Delsarte–Yudin bounds for 99 particles on the sphere S² with the softened repulsion 1/(r² + 0.04)^(3/2)

N = 99 classical particles lie on the unit sphere in ℝ³, and r is the chord between two. The energy E sums 1/(r² + 0.04)^(3/2) over all 4851 pairs, and E₀ is its minimum.

Bounds are rounded outwards (lower ones down, upper ones up). Gaps come from the printed bounds, and shares of the gap are rounded so that they add up.

With t = x·y = 1 − r²/2, a pair has f(t) = 1/(2.04 − 2t)^(3/2). The zonal polynomials of S² are P₁ = t, P₂ = (3t² − 1)/2, P₃ = (5t³ − 3t)/2, P₄ = (35t⁴ − 30t² + 3)/8, P₅ = (63t⁵ − 70t³ + 15t)/8, P₆ = (231t⁶ − 315t⁴ + 105t² − 5)/16, P₇ = (429t⁷ − 693t⁵ + 315t³ − 35t)/16, … By the addition theorem, each structure factor S_k = 1 + (2/99) Σ_pairs P_k(t) is a sum of squares. For h = Σ c_k P_k,
E = 4900.5 c₀ − 49.5 h(1) + Σ_pairs (f − h) + 49.5 Σ_(k≥1) c_k S_k,
so E₀ ≥ 4900.5 c₀ − 49.5 h(1) if h ≤ f and c₁, c₂, … ≥ 0.

Where should h touch f? The uniform moments are ⟨t^j⟩ = 0, 1/3, 0, 1/5, 0, 1/7, 0, 1/9, 0, … If S₁ to S_m vanished, a particle's 98 partners would have Σ t^j = 99⟨t^j⟩ − 1 = −1, 32, −1, 94/5, −1, 92/7, −1, 10, −1, … up to j = m. Rule m, the Gauss or Radau quadrature for these sums, puts w partners at each root t of a polynomial. As f's derivatives are nonnegative, its Hermite interpolant there is an h ≤ f. Each has c_k ≥ 0, and proves E₀ ≥ 49.5 Σ w f. The last column is the rule's own 1 + Σ w P_(m+1)(t), which no real configuration can make negative. The table skips some m, and its entries are calculated from the unrounded t and w.
m | polynomial | t (w) | f(t) | lower bound | S_(m+1)
1 | 98t + 1 | −0.010 (98) | 0.3381 | 1640 | −48
2 | (t + 1)(97t − 31) | −1 (24.49), 0.320 (73.51) | 0.1231, 0.6031 | 2343 | −53
3 | 95t² + 2t − 31 | −0.582 (48.97), 0.561 (49.03) | 0.1744, 1.136 | 3180 | −36
4 | (t + 1)(155t² − 58t − 31) | −1 (10.88), −0.298 (50.18), 0.672 (36.94) | 0.1231, 0.2337, 1.721 | 3794 | −39
6 | (t + 1)(1015t³ − 395t² − 435t + 79) | −1 (6.11), −0.580 (32.17), 0.167 (37.99), 0.802 (21.73) | 0.1231, 0.1746, 0.4489, 3.483 | 4905 | −31
7 | 2905t⁴ + 140t³ − 2430t² − 60t + 237 | −0.863 (17), −0.348 (31.88), 0.323 (31.9), 0.840 (17.22) | 0.1368, 0.2209, 0.6081, 4.613 | 5356 | −26
12 | degree 7 | −1 (1.98), −0.857 (11.61), −0.547 (18.49), −0.134 (21.71), 0.301 (20.66), 0.673 (15.6), 0.913 (7.95) | 0.1231, 0.1375, 0.1802, 0.2850, 0.5797, 1.729, 10.11 | 6471 | −19
16 | degree 9 | −1 (1.16), −0.915 (6.93), …, 0.507 (14.07), 0.757 (10.54), 0.926 (6.08) | 0.1231, 0.1313, …, 0.9615, 2.626, 12.33 | 6652.0 | −7.2
17 | degree 9 | −0.971 (3.61), −0.853 (8.06), …, 0.522 (13.35), 0.762 (10.19), 0.927 (6.01) | 0.1258, 0.1380, …, 1.006, 2.693, 12.42 | 6656.6 | 1.1
At m = 18, the rule has a root outside (−1, 1). Rule 17 has S₁₉ = 21, S₂₀ = 0.50, S₂₁ = −8.4, S₂₂ = 1.5, S₂₃ = −1.6.

For an explicit h of degree 6, round the nodes to −1, −0.6, −0.6, 0.2, 0.2, 0.8, 0.8 (doubled where h is tangent). Calculated unrounded and shown to 4 decimals, f's divided differences are
order 0: 0.1231, 0.1715, 0.1715, 0.4761, 0.4761, 3.4263, 3.4263
order 1: 0.1208, 0.1588, 0.3808, 0.871, 4.9169, 23.3609
order 2: 0.0949, 0.2776, 0.6127, 6.7431, 30.74
order 3: 0.1522, 0.4189, 4.3789, 39.9948
order 4: 0.2222, 2.8286, 25.4399
order 5: 1.448, 16.151
order 6: 8.1683
h = 0.1231 + 0.1208(t + 1) + 0.0949(t + 1)(t + 0.6) + 0.1522(t + 1)(t + 0.6)² + 0.2222(t + 1)(t + 0.6)²(t − 0.2) + 1.448(t + 1)(t + 0.6)²(t − 0.2)² + 8.1683(t + 1)(t + 0.6)²(t − 0.2)²(t − 0.8)
= 0.2665 + 1.0535t + 0.9074t² − 4.5034t³ − 3.0526t⁴ + 9.6163t⁵ + 8.1683t⁶
= 1.1253 + 2.4727 P₁ + 2.7503 P₂ + 2.4726 P₃ + 1.8482 P₄ + 1.2211 P₅ + 0.5658 P₆.
Here f − h = (t + 1)(t + 0.6)²(t − 0.2)²(t − 0.8)² f⁽⁷⁾(ξ)/5040 ≥ 0, h(1) = 12.456 and E₀ ≥ 4897.

Rule 17 violates S₂₁ ≥ 0. Linear programs go further, with h ≤ f proved in interval arithmetic.
degree | k > 17 held at S_k ≈ 0 | nearest shells t (w) with w ≥ 0.01, uncertified | lower bound | next S_k ≤ −0.002 (k ≤ 44) | seconds
21 | 21 | 0.526 (13.1), 0.763 (10.12), 0.927 (6) | 6657.3 | S₂₂ = −5.9 | 0.1
22 | 20, 21, 22 | 0.528 (12.89), 0.763 (10.07), 0.927 (5.99) | 6657.6 | S₂₃ = −10 | 0.1
23 | 20, 21, 22, 23 | 0.538 (11.92), 0.764 (9.92), 0.927 (5.98) | 6658.4 | S₂₄ = −8.2 | 0.2
24 | 20, 21, 22, 23, 24 | 0.554 (10.12), 0.766 (9.75), 0.927 (5.96) | 6659.2 | S₂₅ = −11 | 0.1
44 | 20, 21, 22, 23, 24, 25, 26, 27, 28, 29, 30, 31, 34, 35, 36, 39, 40, 41, 42, 43, 44 | 0.722 (5.56), 0.789 (5.43), 0.928 (5.84) | 6663.0 | – | 0.3

The best of 1000 numerical descents has, numerically, the point group C2, 50 kinds of site and the Delaunay coordinations 5 (×12), 6 (×87), with t from −1 to 0.938. Its verified energy gives 6663.0 ≤ E₀ ≤ 6678.0. Random positions average 10921, so the correlation energy (the amount that the upper bound saves) is 4243. Relative to the correlation energy, the gap is 119% at degree 1, 102% at 2, 82% at 3, 68% at 4, 42% at 6, 31% at 7, 4.9% at 12, 0.61% at 16, 0.50% at 17, 0.49% at 21, 0.48% at 22, 0.46% at 23, 0.44% at 24 and 0.35% at 44.

Of the remaining gap of 15.0, Σ (f − h) supplies 42.7% (all shares are uncertified, and from unrounded values). Here the trial's pairs are assigned to the relaxed optimum's nearest shell in t, for the first 7 of 20:
r | partners, relaxed | partners, trial | share of gap
0.380 | 5.84 | 5.96 | 39.8%
0.649 | 5.43 | 5.39 | 2.2%
0.746 | 5.56 | 5.8 | 0.5%
0.967 | 9.73 | 9.78 | 0.2%
1.082 | 5.05 | 5.27 | under 0.1%
1.228 | 4.76 | 4.53 | under 0.1%
1.275 | 8.02 | 8.18 | under 0.1%
The S_k supply 57.3%, with 27.5% from those that the next table leaves out. Forbidding P_k at degree 44 adds the last column to the relative gap. A 0 means zero within the solvers' tolerance.
k | c_k | relaxed S_k | trial S_k | share of gap | loss
1 | 4.41 | 0 | 3.5×10⁻⁹ | under 0.1% | 137%
2 | 5.72 | 0 | 4.0×10⁻⁵ | 0.1% | 112%
14 | 0.366 | 0 | 0.065 | 7.9% | 2.1%
15 | 0.189 | 0 | 0.053 | 3.4% | 1.1%
16 | 0.0798 | 0 | 0.052 | 1.4% | 0.39%
17 | 0.0220 | 0 | 1.3 | 9.3% | 0.073%
18 | 0 | 8.5 | 8.3 | 0% | 0
19 | 0 | 7.2 | 4.1 | 0% | 0
20 | 0.0106 | 0 | 0.46 | 1.6% | 0.033%
22 | 0.0341 | 0 | 0.53 | 6.1% | 0.076%

No slack term can exceed the gap, so a ground state has every r ≥ 0.18 (by interval bounds on the last f − h; the trial's least is 0.352) and S₁ ≤ 15.0/(49.5c₁) ≤ 0.069, or |Σx| ≤ 2.7.